Which occupied and virtual blocks of T1 and T2 matter: 5 electrons in 7 orbitals of H₃C···Cl···SiH₃ with Cl 2.47 Å from C and 2.36 Å from Si

The reacting complex H₃C···Cl···SiH₃, with Cl 2.47 Å from C and 2.36 Å from Si, in a straight line. Its heavy atoms lie along y. We keep 5 electrons in 7 localized ROHF/cc-pVDZ orbitals of the doublet, and freeze the other 38. Filled in the mean field: 1 = σ(Cl–Si), 2 = pz(Cl). Half filled: 3 = sp(C). Empty: 4 = σ*(Cl–Si), 5 = outer dyz(Cl), 6 = outer d(Cl), 7 = outer pz(Cl). Outer orbitals lie beyond the valence shells.

H = Σ h_pq E_pq + ½ Σ (pq|rs)(E_pq E_rs − δ_qr E_ps), where E_pq = a_p†a_q + b_p†b_q, and a and b annihilate up and down electrons. Our bounds are for this finite model, defined by these rounded integrals, with h_pq = h_qp, (pq|rs) = (qp|rs) = (rs|pq) and all others zero. Repulsion integrals under 12 were replaced by their mean field. All energies are in millihartree.
h11 = −2158, h22 = −2012, h33 = −1258, h44 = −1259, h55 = −1123, h66 = −1108, h77 = −940, h13 = 19, h14 = −281, h16 = 89, h25 = −62, h27 = 282, h34 = 42, h36 = 108, h46 = −81, h57 = 50
(11|11) = 525, (11|22) = 426, (11|33) = 213, (11|44) = 368, (11|55) = 456, (11|66) = 450, (11|77) = 368, (22|22) = 514, (22|33) = 235, (22|44) = 300, (22|55) = 494, (22|66) = 498, (22|77) = 422, (33|33) = 553, (33|44) = 180, (33|55) = 253, (33|66) = 253, (33|77) = 213, (44|44) = 348, (44|55) = 319, (44|66) = 315, (44|77) = 279, (55|55) = 526, (55|66) = 493, (55|77) = 403, (66|66) = 521, (66|77) = 405, (77|77) = 373
(12|12) = 32, (13|13) = 16, (14|14) = 77, (15|15) = 64, (16|16) = 56, (25|25) = 83, (26|26) = 91, (27|27) = 76, (34|34) = 20, (45|45) = 23, (46|46) = 21, (47|47) = 12, (56|56) = 15, (57|57) = 21, (67|67) = 20
(11|13) = 36, (11|14) = 66, (11|16) = −77, (11|25) = 66, (11|27) = −80, (11|34) = −21, (11|36) = −33, (11|57) = −27, (22|14) = 96, (22|27) = −108, (22|36) = −35, (22|46) = 24, (22|57) = −20, (33|13) = −55, (33|14) = 29, (33|16) = 16, (33|25) = −34, (33|27) = −15, (33|34) = 71, (33|36) = 23, (33|46) = 34, (44|13) = 29, (44|16) = −35, (44|25) = 33, (44|27) = −42, (44|34) = −28, (44|36) = −18, (55|13) = 12, (55|14) = 102, (55|16) = −12, (55|27) = −104, (55|36) = −32, (55|46) = 23, (55|57) = −19, (66|14) = 99, (66|16) = −12, (66|27) = −105, (66|36) = −36, (66|46) = 25, (66|57) = −18, (77|14) = 66, (77|27) = −74, (77|36) = −26, (77|46) = 14, (77|57) = −15
(12|15) = 35, (12|24) = 14, (12|26) = 28, (12|45) = 14, (12|47) = −16, (13|16) = −15, (13|25) = 14, (13|34) = −15, (14|27) = −45, (14|34) = 14, (14|57) = −19, (15|26) = 42, (15|45) = 33, (15|47) = −21, (16|25) = −33, (16|46) = 26, (23|26) = −14, (25|34) = −12, (25|46) = −19, (25|57) = −24, (26|45) = 25, (26|47) = −19, (26|67) = −28

We want the energy E of the lowest doublet to within 0.3, using only some blocks of the three-index conditions. A block takes each factor from one class of the mean field's orbitals: occupied (o), {1,2}; singly occupied (s), {3}; virtual (v), {4,5,6,7}. The variational 2-RDM (two-electron reduced density matrix) lower bound, or bootstrap, is a semidefinite program. Its unknowns are the one- and two-body moments (expectation values), and it minimizes ⟨H⟩ under conditions that the true state meets. The moments that it finds, the minimizer, need not be those of any state. They can be taken real, and averaged over spin rotations and the changes of orbitals' signs that leave H unchanged. For an open shell, averaging over rotations makes the program smaller but the bound weaker. We start with the sum rules ⟨N⟩ = 5, ⟨E_pq N⟩ = 5⟨E_pq⟩ and ⟨S²⟩ = ¾, and with ⟨O†O⟩ ≥ 0 for every O that removes two electrons (the P condition), adds two (Q) or moves one (G). At each step we try further conditions, shortlist them, and from that list keep the cheapest that meets the target, or else the cheapest that gains at least three quarters as much as the best. A new block can be a matrix of its own, or share one with other blocks, which adds the entries between them. If it joins the last matrix that we kept, we count only the rise in cost.

For orbital 1, say, α1 = a1†a1, β1 = b1†b1, α1′ = 1 − α1, n1 = E11, m1 = 2 − n1, q1 = n1 − 1, S1 is its spin, and z1, s1 and d1 project on zero, single and double occupation. A configuration lists the number of electrons in each orbital. The upper bound comes from a trial state, here the lowest doublet eigenvector, at −6071.084. Its main configurations, with their weights rounded down, are 2210000 97.9%, 0212000 0.44%, 1111001 0.28%, 1110110 0.28%, 1211000 0.22%, 2010020 0.19%. Numbers are computed in floating point unless they are called proved. Proved bounds are rounded outwards. Unproved energies and gains can be off by 1 in their last digit, as we round them so that they add up. Working uses the printed numbers, an expectation value given without working uses the unrounded moments, and a 0 may be a small number rounded.

Step 1. P, Q and G give −6076.263, which leaves a gap of 5.179. We show a few of the moments, rounded, in units of 10⁻⁴. We mostly pick ones that differ a lot from the trial state's, or that a test below depends on.
moment | meaning | trial state | minimizer
z1 | σ(Cl–Si) empty | 57 | 92
m1m2 | holes in σ(Cl–Si) times holes in pz(Cl) | 63 | 153
m1n4 | holes in σ(Cl–Si) times electrons in σ*(Cl–Si) | 242 | 359
n4n5 | electrons in σ*(Cl–Si) times electrons in outer dyz(Cl) | 2 | 100
S2·S3 | spin correlation of pz(Cl) and sp(C) | 0 | 39
E51² | a pair from σ(Cl–Si) to outer dyz(Cl) | −479 | −792
E31E43 | electrons from σ(Cl–Si) to sp(C) and from sp(C) to σ*(Cl–Si) | 661 | 1129
Against the trial state, the minimizer changes the terms of H that move no electrons by +6.36. Among the others, it saves most on moving a pair from σ(Cl–Si) to outer dyz(Cl) (−2.00), then an electron from σ(Cl–Si) to σ*(Cl–Si) (−1.51), then a pair from σ(Cl–Si) to σ*(Cl–Si) (−1.37).

To find the numbered tests, we scan thousands of simple three-index inequalities at the minimizer, and pick a few that it breaks, favouring short ones with a large estimated gain.

Erdahl's T2 condition is ⟨O†O + OO†⟩ ≥ 0 for any sum O of products of a creator followed by two annihilators. The three-body terms cancel.
(1) This tests the amplitude for moving two electrons from pz(Cl) and sp(C) to σ(Cl–Si) and outer dyz(Cl) with the T2 operators u = E21a4, v = E53a4 and w = E74a4, writing (u,v) for ⟨u†v + vu†⟩.
(u,u) = ⟨m1 − ½ m1m2 − ½ m1n4 + ½ m2n4 − 2 S1·S2⟩ = 222 − ½(153) − ½(359) + ½(138) − 2(19) = −3, which is already impossible
(v,v) = ⟨½ n4 + ½ n5 + ½ q3n4 − ½ q3n5 − ½ n4n5 − 2 S3·S5⟩ = ½(199) + ½(94) + ½(−68) − ½(−39) − ½(100) − 2(4) = 74
(w,w) = ⟨½ n7 + d4 − ½ n4n7⟩ = ½(71) + 73 − ½(44) = 86.5
(u,v) = ⟨E12E53⟩ = −51
(u,w) = ⟨½ E12E74⟩ = ½(66) = 33
(v,w) = ⟨½ E53E47⟩ = ½(−34) = −17
For O = 3u + v − w, (O,O) = 9(−3) + 74 + 86.5 + 6(−51) − 6(33) − 2(−17) = −336.5, which is impossible. The trial state gives 415.

(2) This tests the amplitude for moving an electron from σ(Cl–Si) to σ*(Cl–Si) with the T2 operators u = b1†a1a4, v = b5†a4a5 and w = b3†a1a3.
(u,u) = ⟨α1β1′α4 + α1′β1α4′⟩ = ⟨½ m1 − z1 + ⅔ S1·S4⟩ = ½(222) − 92 + ⅔(−8) ≈ 13.7
(v,v) = ⟨α4α5β5′ + α4′α5′β5⟩ = ⟨½ n5 − d5 + ⅔ S4·S5⟩ = ½(94) − 34 + ⅔(4) ≈ 15.7
(w,w) = ⟨α1α3β3′ + α1′α3′β3⟩ = ⟨½ s3 + ⅔ S1·S3⟩ = ½(9963) + ⅔(−32) ≈ 4960
(u,v) = ⟨a1†b5†b1a5⟩ = ⟨−⅔ S1·S5⟩ = −⅔(−16) ≈ 10.7
(u,w) = ⟨−a4†b3†b1a3⟩ = ⟨−⅙ E41 − ⅙ E41q3 − ⅓ E31E43⟩ = −⅙(−63) − ⅙(−3) − ⅓(1129) ≈ −365
(v,w) = 0
For O = 13u − 5v + w, (O,O) = 169(13.7) + 25(15.7) + 4960 − 130(10.7) + 26(−365) − 10(0) ≈ −3213, which is impossible. The trial state gives 4183.

T1 is like T2, but for products of three annihilators.
A condition's cost is its number of Lagrange multipliers: one for an equation or inequality, and r(r + 1)/2 for each spin block with r rows, which makes 3724 for P, Q and G. Its least eigenvalue is that of its matrix at the current minimizer, in the moments' units, with a row for each distinct product of operators. Its gain is the rise in the bound when we add it and solve again.
condition | cost | least eigenvalue | gain
T1 on ooo | 3 | 9816 | 0.000
T1 on oos | 11 | 4890 | 0.000
T1 on oov | 146 | −13 | 0.086
T1 on oss | 3 | 20 | 0.000
T1 on osv | 172 | −8.1 | 0.038
T1 on ovv | 606 | −7.5 | 0.031
T1 on ssv | 10 | −6.0 | 0.010
T1 on svv | 157 | 4909 | 0.000
T1 on vvv | 220 | 9836 | 0.000
T2 on o†oo | 39 | −9.2 | 0.019
T2 on o†os | 46 | −15 | 0.023
T2 on o†ov | 664 | −14 | 0.120
T2 on o†ss | 3 | −6.3 | 0.009
T2 on o†sv | 172 | 4873 | 0.000
T2 on o†vv | 606 | 9810 | 0.000
T2 on s†oo | 11 | 4863 | 0.000
T2 on s†os | 13 | 4930 | 0.000
T2 on s†ov | 172 | −8.5 | 0.045
T2 on s†ss | 1 | 4991 | 0.000
T2 on s†sv | 46 | 4958 | 0.000
T2 on s†vv | 157 | 4927 | 0.000
T2 on v†oo | 146 | 9795 | 0.000
T2 on v†os | 172 | 4900 | 0.000
T2 on v†ov | 2608 | −13 | 0.554
T2 on v†ss | 10 | 8.0 | 0.000
T2 on v†sv | 664 | −6.5 | 0.017
T2 on v†vv | 2380 | −7.6 | 0.073
We keep T2 on v†ov, and the gap falls to 4.625.

Step 2.
moment | meaning | trial state | minimizer
z2 | pz(Cl) empty | 53 | 73
S1·S3 | spin correlation of σ(Cl–Si) and sp(C) | −14 | −47
S2·S3 | spin correlation of pz(Cl) and sp(C) | 0 | 41
E41 | an electron from σ(Cl–Si) to σ*(Cl–Si) | −80 | −126
E61² | a pair from σ(Cl–Si) to outer d(Cl) | −419 | −661

(3) This tests the spins and occupations of pz(Cl), sp(C) and outer pz(Cl) with the T2 operators u = b2†a2b3, v = b7†b3a7 and w = b5†b3a5.
(u,u) = ⟨α2β2′β3 + α2′β2β3′⟩ = ⟨½ m2 − z2 − ⅔ S2·S3⟩ = ½(215) − 73 − ⅔(41) ≈ 7.2
(v,v) = ⟨β3α7β7′ + β3′α7′β7⟩ = ⟨½ n7 − d7 − ⅔ S3·S7⟩ = ½(69) − 16 − ⅔(14) ≈ 9.2
(w,w) = ⟨β3α5β5′ + β3′α5′β5⟩ = ⟨½ n5 − d5 − ⅔ S3·S5⟩ = ½(93) − 31 − ⅔(4) ≈ 12.8
(u,v) = ⟨a2†b7†b2a7⟩ = ⟨−⅔ S2·S7⟩ = −⅔(−27) = 18
(u,w) = ⟨a2†b5†b2a5⟩ = ⟨−⅔ S2·S5⟩ = −⅔(−16) ≈ 10.7
(v,w) = ⟨−a5†b7†b5a7⟩ = ⟨⅔ S5·S7⟩ = ⅔(0) = 0
For O = 2u − 2v − w, (O,O) = 4(7.2) + 4(9.2) + 12.8 − 8(18) − 4(10.7) + 4(0) ≈ −108, which is impossible. The trial state gives 40.

T2′ extends T2 by letting each of its two squares add its own single annihilators, on any of the same orbitals, to O.
(4) This tests the spins and occupations of pz(Cl) and sp(C) with the T2′ operators u = a2E23, v = E73a7 and w = m2a3.
(u,u) = ⟨m2 − z2 − 2 S2·S3⟩ = 215 − 73 − 2(41) = 60
(v,v) = ⟨n7 − d7 − 2 S3·S7⟩ = 69 − 16 − 2(14) = 25
(w,w) = ⟨m2 + 2 z2⟩ = 215 + 2(73) = 361
(u,v) = ⟨−¼ m2n7 + S2·S7⟩ = −¼(102) + (−27) = −52.5
(u,w) = ⟨½ m2 + z2⟩ = ½(215) + 73 = 180.5
(v,w) = ⟨−½ m2n7⟩ = −½(102) = −51
For O = 2u + v − w, (O,O) = 4(60) + 25 + 361 + 4(−52.5) − 4(180.5) − 2(−51) = −204, which is impossible. The trial state gives 137.

From here on we list a block on its own only if its least eigenvalue is negative, and among the six lowest for single blocks. We try only a few shared matrices: up to five that add a block to the last matrix that we kept and, from step 3, up to two that pair new blocks of the other type, T1 or T2. Where there are more to choose from, we compare their least eigenvalues, and favour low ones. We solve with 31 conditions, and list 11.
condition | cost | least eigenvalue | gain
T1 on osv | 172 | −14 | 0.110
T1 on ovv | 606 | −5.1 | 0.020
T2 on o†oo | 39 | −1.9 | 0.001
T2 on o†os | 46 | −21 | 0.051
T2 on o†ov | 664 | −8.8 | 0.035
T2 on s†ov | 172 | −7.7 | 0.032
T2 on v†ov and o†oo in one matrix | 615 | −16 | 0.234
T2 on v†ov and o†os in one matrix | 686 | −23 | 0.125
T2 on v†ov and o†ov in one matrix | 3224 | −10 | 0.263
T2 on v†ov and o†vv in one matrix | 3038 | −21 | 0.888
T2 on v†ov and s†ov in one matrix | 1452 | −15 | 0.251
The last addition has raised the gain of T1 on osv from 0.038 to 0.110. We keep T2 on v†ov and o†vv in one matrix, and the gap falls to 3.737.

Step 3.
moment | meaning | trial state | minimizer
z1 | σ(Cl–Si) empty | 57 | 90
m1n4 | holes in σ(Cl–Si) times electrons in σ*(Cl–Si) | 242 | 359
S1·S3 | spin correlation of σ(Cl–Si) and sp(C) | −14 | −50
S2·S3 | spin correlation of pz(Cl) and sp(C) | 0 | 30
E41 | an electron from σ(Cl–Si) to σ*(Cl–Si) | −80 | −200

(5) This tests the amplitude for moving an electron from σ(Cl–Si) to σ*(Cl–Si) with the T2 operators u = b1†a1a3, v = b1†a1a4 and w = b3†a1a3.
(u,u) = ⟨α1β1′α3 + α1′β1α3′⟩ = ⟨½ m1 − z1 + ⅔ S1·S3⟩ = ½(219) − 90 + ⅔(−50) ≈ −13.8, which is already impossible
(v,v) = ⟨α1β1′α4 + α1′β1α4′⟩ = ⟨½ m1 − z1 + ⅔ S1·S4⟩ = ½(219) − 90 + ⅔(−14) ≈ 10.2
(w,w) = ⟨α1α3β3′ + α1′α3′β3⟩ = ⟨½ s3 + ⅔ S1·S3⟩ = ½(9948) + ⅔(−50) ≈ 4941
(u,v) = ⟨−a4†a3α1′ + a4†a3β1′⟩ = ⟨⅙ E43m1 − ⅓ E41E13⟩ = ⅙(−24) − ⅓(−16) ≈ 1.3
(u,w) = ⟨b3†b1α1′ − b3†b1α3⟩ = ⟨−½ E31n3 + ½ E31m1⟩ = −½(−190) + ½(4) = 97
(v,w) = ⟨−a4†b3†b1a3⟩ = ⟨−⅙ E41 − ⅙ E41q3 − ⅓ E31E43⟩ = −⅙(−200) − ⅙(−7) − ⅓(1107) = −334.5
For O = 12u − 10v − w, (O,O) = 144(−13.8) + 100(10.2) + 4941 − 240(1.3) − 24(97) + 20(−334.5) ≈ −5356, which is impossible. The trial state gives 7749.

(6) This tests the amplitude for moving two electrons from pz(Cl) and σ*(Cl–Si) to σ(Cl–Si) and outer pz(Cl) with the T2 operators u = E21a4, v = E74a4 and w = E12a4.
(u,u) = ⟨m1 − ½ m1m2 − ½ m1n4 + ½ m2n4 − 2 S1·S2⟩ = 219 − ½(148) − ½(359) + ½(91) − 2(20) = −29, which is already impossible
(v,v) = ⟨½ n7 + d4 − ½ n4n7⟩ = ½(72) + 81 − ½(44) = 95
(w,w) = ⟨m2 − ½ m1m2 + ½ m1n4 − ½ m2n4 − 2 S1·S2⟩ = 215 − ½(148) + ½(359) − ½(91) − 2(20) = 235
(u,v) = ⟨½ E12E74⟩ = ½(59) = 29.5
(u,w) = ⟨E21²⟩ = 40
(v,w) = ⟨½ E21E74⟩ = ½(−7) = −3.5
For O = 6u − 2v − w, (O,O) = 36(−29) + 4(95) + 235 − 24(29.5) − 12(40) + 4(−3.5) = −1631, which is impossible. The trial state gives 1227.

We solve with 32 conditions, and list 13.
condition | cost | least eigenvalue | gain
T1 on oss | 3 | −5.8 | 0.013
T1 on osv | 172 | −10 | 0.059
T2 on o†oo | 39 | −9.0 | 0.016
T2 on o†os | 46 | −16 | 0.035
T2 on o†ov | 664 | −22 | 0.130
T2 on v†sv | 664 | −9.0 | 0.018
T2 on v†ov, o†vv and o†oo in one matrix | 895 | −24 | 0.514
T2 on v†ov, o†vv and o†os in one matrix | 990 | −20 | 0.153
T2 on v†ov, o†vv and o†ov in one matrix | 4440 | −23 | 0.449
T2 on v†ov, o†vv and s†ov in one matrix | 2060 | −13 | 0.327
T2 on v†ov, o†vv and v†sv in one matrix | 4440 | −12 | 0.331
T1 on osv and ovv in one matrix | 1386 | −18 | 0.197
T1 on oss and osv in one matrix | 207 | −16 | 0.207
The last addition has raised the gain of T2 on o†ov from 0.035 to 0.130. We keep T2 on v†ov, o†vv and o†oo in one matrix, and the gap falls to 3.223.

Step 4.
moment | meaning | trial state | minimizer
n4 | electrons in σ*(Cl–Si) | 156 | 210
S2·S3 | spin correlation of pz(Cl) and sp(C) | 0 | 38
S3·S5 | spin correlation of sp(C) and outer dyz(Cl) | −1 | 15
E41 | an electron from σ(Cl–Si) to σ*(Cl–Si) | −80 | −200
E41² | a pair from σ(Cl–Si) to σ*(Cl–Si) | −1329 | −1455
Against the trial state, the minimizer changes the terms of H that move no electrons by +5.86. Among the others, it saves most on moving an electron from σ(Cl–Si) to σ*(Cl–Si) (−1.40), then a pair from σ(Cl–Si) to σ*(Cl–Si) (−0.97), then two electrons from σ(Cl–Si) and pz(Cl) to σ*(Cl–Si) and outer pz(Cl) (−0.92).

(7) This tests the spins and occupations of pz(Cl), sp(C) and outer pz(Cl) with the T2′ operators u = E53a5, v = E73a7 and w = a2E23.
(u,u) = ⟨n5 − d5 − 2 S3·S5⟩ = 87 − 26 − 2(15) = 31
(v,v) = ⟨n7 − d7 − 2 S3·S7⟩ = 70 − 17 − 2(15) = 23
(w,w) = ⟨m2 − z2 − 2 S2·S3⟩ = 218 − 63 − 2(38) = 79
(u,v) = ⟨¼ n5n7 + S5·S7⟩ = ¼(2) + 0 = 0.5
(u,w) = ⟨−¼ m2n5 + S2·S5⟩ = −¼(122) + (−17) = −47.5
(v,w) = ⟨−¼ m2n7 + S2·S7⟩ = −¼(104) + (−27) = −53
For O = u + v + w, (O,O) = 31 + 23 + 79 + 2(0.5) + 2(−47.5) + 2(−53) = −67, which is impossible. The trial state gives 45.

We solve with 31 conditions, and list 12.
condition | cost | least eigenvalue | gain
T1 on osv | 172 | −8.9 | 0.025
T1 on ssv | 10 | −0.61 | 0.000
T2 on o†os | 46 | −5.5 | 0.003
T2 on s†ov | 172 | −1.6 | 0.001
T2 on v†sv | 664 | −15 | 0.036
T2 on v†ov, o†vv, o†oo and o†os in one matrix | 1062 | −11 | 0.124
T2 on v†ov, o†vv, o†oo and o†ov in one matrix | 4728 | −9.4 | 0.325
T2 on v†ov, o†vv, o†oo and s†ov in one matrix | 2204 | −14 | 0.373
T2 on v†ov, o†vv, o†oo and s†sv in one matrix | 1062 | −8.7 | 0.188
T2 on v†ov, o†vv, o†oo and v†sv in one matrix | 4728 | −17 | 0.328
T1 on osv and ovv in one matrix | 1386 | −17 | 0.084
T1 on oss and osv in one matrix | 207 | −14 | 0.077
We keep T2 on v†ov, o†vv, o†oo and s†ov in one matrix, and the gap falls to 2.850.

Step 5.
moment | meaning | trial state | minimizer
n4 | electrons in σ*(Cl–Si) | 156 | 211
S2·S3 | spin correlation of pz(Cl) and sp(C) | 0 | 27
S3·S7 | spin correlation of sp(C) and outer pz(Cl) | 0 | 15
E41 | an electron from σ(Cl–Si) to σ*(Cl–Si) | −80 | −198
E41² | a pair from σ(Cl–Si) to σ*(Cl–Si) | −1329 | −1474

(8) This tests the spins and occupations of pz(Cl), sp(C) and outer pz(Cl) with the T2 operators u = b7†b3a7, v = b2†a2b3 and w = b5†b3a5.
(u,u) = ⟨β3α7β7′ + β3′α7′β7⟩ = ⟨½ n7 − d7 − ⅔ S3·S7⟩ = ½(68) − 16 − ⅔(15) = 8
(v,v) = ⟨α2β2′β3 + α2′β2β3′⟩ = ⟨½ m2 − z2 − ⅔ S2·S3⟩ = ½(201) − 60 − ⅔(27) = 22.5
(w,w) = ⟨β3α5β5′ + β3′α5′β5⟩ = ⟨½ n5 − d5 − ⅔ S3·S5⟩ = ½(84) − 25 − ⅔(6) = 13
(u,v) = ⟨a2†b7†b2a7⟩ = ⟨−⅔ S2·S7⟩ = −⅔(−26) ≈ 17.3
(u,w) = ⟨−a5†b7†b5a7⟩ = ⟨⅔ S5·S7⟩ = ⅔(0) = 0
(v,w) = ⟨a2†b5†b2a5⟩ = ⟨−⅔ S2·S5⟩ = −⅔(−17) ≈ 11.3
For O = 4u − 3v + 2w, (O,O) = 16(8) + 9(22.5) + 4(13) − 24(17.3) + 16(0) − 12(11.3) ≈ −168, which is impossible. The trial state gives 103.

We solve with 30 conditions, and list 9.
condition | cost | least eigenvalue | gain
T1 on osv | 172 | −2.0 | 0.003
T2 on v†sv | 664 | −2.7 | 0.002
T2 on v†ov, o†vv, o†oo, s†ov and o†os in one matrix | 1222 | −6.9 | 0.124
T2 on v†ov, o†vv, o†oo, s†ov and o†ov in one matrix | 5368 | −11 | 0.426
T2 on v†ov, o†vv, o†oo, s†ov and s†sv in one matrix | 1222 | −5.5 | 0.171
T2 on v†ov, o†vv, o†oo, s†ov and v†os in one matrix | 2524 | −5.0 | 0.147
T2 on v†ov, o†vv, o†oo, s†ov and v†sv in one matrix | 5368 | −6.3 | 0.235
T1 on osv and ovv in one matrix | 1386 | −8.9 | 0.016
T1 on osv and ssv in one matrix | 246 | −7.1 | 0.035
We keep T2 on v†ov, o†vv, o†oo, s†ov and o†ov in one matrix, and the gap falls to 2.424.

Step 6.
moment | meaning | trial state | minimizer
d4 | σ*(Cl–Si) doubly occupied | 50 | 74
S2·S3 | spin correlation of pz(Cl) and sp(C) | 0 | 19
S3·S7 | spin correlation of sp(C) and outer pz(Cl) | 0 | 15
E41 | an electron from σ(Cl–Si) to σ*(Cl–Si) | −80 | −123
E43 | an electron from sp(C) to σ*(Cl–Si) | −205 | −405

(9) This tests the amplitude for moving an electron from σ(Cl–Si) to σ*(Cl–Si) with the T2 operators u = b4†a1a4, v = b3†a3a4 and w = b4†a1a3.
(u,u) = ⟨α1α4β4′ + α1′α4′β4⟩ = ⟨½ n4 − d4 + ⅔ S1·S4⟩ = 12
(v,v) = ⟨α3β3′α4 + α3′β3α4′⟩ = ⟨½ s3 + ⅔ S3·S4⟩ = 4977
(w,w) = ⟨α1α3β4′ + α1′α3′β4⟩ = ⟨½ − ¼ m1 + ½ q3 − ¼ n4 − ¼ m1q3 + ¼ m1n4 − ¼ q3n4 + ⅓ S1·S3 + ⅓ S1·S4 + ⅓ S3·S4⟩ = 4968
(u,v) = ⟨−a3†b4†b3a1⟩ = ⟨−⅙ E41 − ⅙ E41q3 − ⅓ E31E43⟩ = −293
(u,w) = ⟨a4†a3 − a4†a3α1′ − a4†a3β4⟩ = ⟨½ E43 − ½ E43n4 − ⅙ E43m1 − ⅙ E41E13⟩ = −192
(v,w) = ⟨a4†b4†b3a1⟩ = ⟨½ E41E43⟩ = −131
For O = 20u + v + w, (O,O) = 400(12) + 4977 + 4968 + 40(−293) + 40(−192) + 2(−131) = −4917, which is impossible. The trial state gives 5062.

We solve with 29 conditions, and list 9.
condition | cost | least eigenvalue | gain
T1 on ssv | 10 | −1.3 | 0.001
T2 on v†sv | 664 | −4.2 | 0.004
T2 on v†ov, o†vv, o†oo, s†ov, o†ov and s†oo in one matrix | 689 | −6.1 | 0.057
T2 on v†ov, o†vv, o†oo, s†ov, o†ov and s†sv in one matrix | 1542 | −8.5 | 0.229
T2 on v†ov, o†vv, o†oo, s†ov, o†ov and s†vv in one matrix | 3009 | −5.8 | 0.145
T2 on v†ov, o†vv, o†oo, s†ov, o†ov and v†os in one matrix | 3164 | −4.9 | 0.139
T2 on v†ov, o†vv, o†oo, s†ov, o†ov and v†sv in one matrix | 6648 | −8.4 | 0.269
T1 on ssv and svv in one matrix | 231 | −8.8 | 0.031
T1 on osv and ssv in one matrix | 246 | −8.2 | 0.042
We keep T2 on v†ov, o†vv, o†oo, s†ov, o†ov and s†sv in one matrix, and the gap falls to 2.195.

Step 7.
moment | meaning | trial state | minimizer
S2·S3 | spin correlation of pz(Cl) and sp(C) | 0 | 20
S3·S6 | spin correlation of sp(C) and outer d(Cl) | −1 | −20
S3·S7 | spin correlation of sp(C) and outer pz(Cl) | 0 | 15
E41 | an electron from σ(Cl–Si) to σ*(Cl–Si) | −80 | −117
E41² | a pair from σ(Cl–Si) to σ*(Cl–Si) | −1329 | −1429
Against the trial state, the minimizer changes the terms of H that move no electrons by +4.14. Among the others, it saves most on moving an electron from σ(Cl–Si) to σ*(Cl–Si) (−0.89), then a pair from σ(Cl–Si) to σ*(Cl–Si) (−0.77), then an electron from σ(Cl–Si) to sp(C) (−0.48).

(10) This tests the spins and occupations of sp(C) and outer pz(Cl) with the T2′ operators u = E73a7, v = a2E23 and w = n7a3.
(u,u) = ⟨n7 − d7 − 2 S3·S7⟩ = 65 − 16 − 2(15) = 19
(v,v) = ⟨m2 − z2 − 2 S2·S3⟩ = 197 − 59 − 2(20) = 98
(w,w) = ⟨n7 + 2 d7⟩ = 65 + 2(16) = 97
(u,v) = ⟨−¼ m2n7 + S2·S7⟩ = −¼(97) + (−24) ≈ −48
(u,w) = ⟨−½ n7 − d7⟩ = −½(65) − 16 = −48.5
(v,w) = ⟨½ m2n7⟩ = ½(97) = 48.5
For O = 3u + v + w, (O,O) = 9(19) + 98 + 97 + 6(−48) + 6(−48.5) + 2(48.5) = −116, which is impossible. The trial state gives 156.

We solve with 28 conditions, and list 8.
condition | cost | least eigenvalue | gain
T2 on v†sv | 664 | −6.7 | 0.009
T2 on v†ov, o†vv, o†oo, s†ov, o†ov, s†sv and s†os in one matrix | 801 | −3.7 | 0.069
T2 on v†ov, o†vv, o†oo, s†ov, o†ov, s†sv and s†vv in one matrix | 3161 | −5.3 | 0.220
T2 on v†ov, o†vv, o†oo, s†ov, o†ov, s†sv and v†os in one matrix | 3324 | −7.2 | 0.123
T2 on v†ov, o†vv, o†oo, s†ov, o†ov, s†sv and v†sv in one matrix | 6968 | −9.4 | 0.229
T2 on v†ov, o†vv, o†oo, s†ov, o†ov, s†sv and v†vv in one matrix | 14396 | −5.5 | 0.369
T1 on ssv and svv in one matrix | 231 | −7.5 | 0.022
T1 on osv and ssv in one matrix | 246 | −4.9 | 0.016
We keep T2 on v†ov, o†vv, o†oo, s†ov, o†ov, s†sv and v†vv in one matrix, and the gap falls to 1.826.

We stop here, at our limit of seven steps.

These seven additions cost 30051, and fall short of the target. For comparison, P, Q and G would leave 2.926 with all of T1 at a cost of 6958, or 0.110 with all of T2′ at a cost of 74781.

For the member of the multiplet with Sz = S, which S₊ annihilates, instead of the average over rotations, P, Q and G alone would cost 10675 and leave an energy gap of 2.703.

For the conditions that we kept, the Lagrange multipliers write H as a constant plus terms with nonnegative expectation values (a sum-of-squares certificate, too long to print). Rounding them and the trial state, checking in exact arithmetic and rounding the result outwards proves −6072.911 ≤ E ≤ −6071.084.
Evaluating the certificate in the trial state shows where the remaining gap is, rounded so as to add up: 0.172 in P, 0.067 in Q, 0.561 in G and 1.026 in T2 on v†ov, o†vv, o†oo, s†ov, o†ov, s†sv and v†vv in one matrix.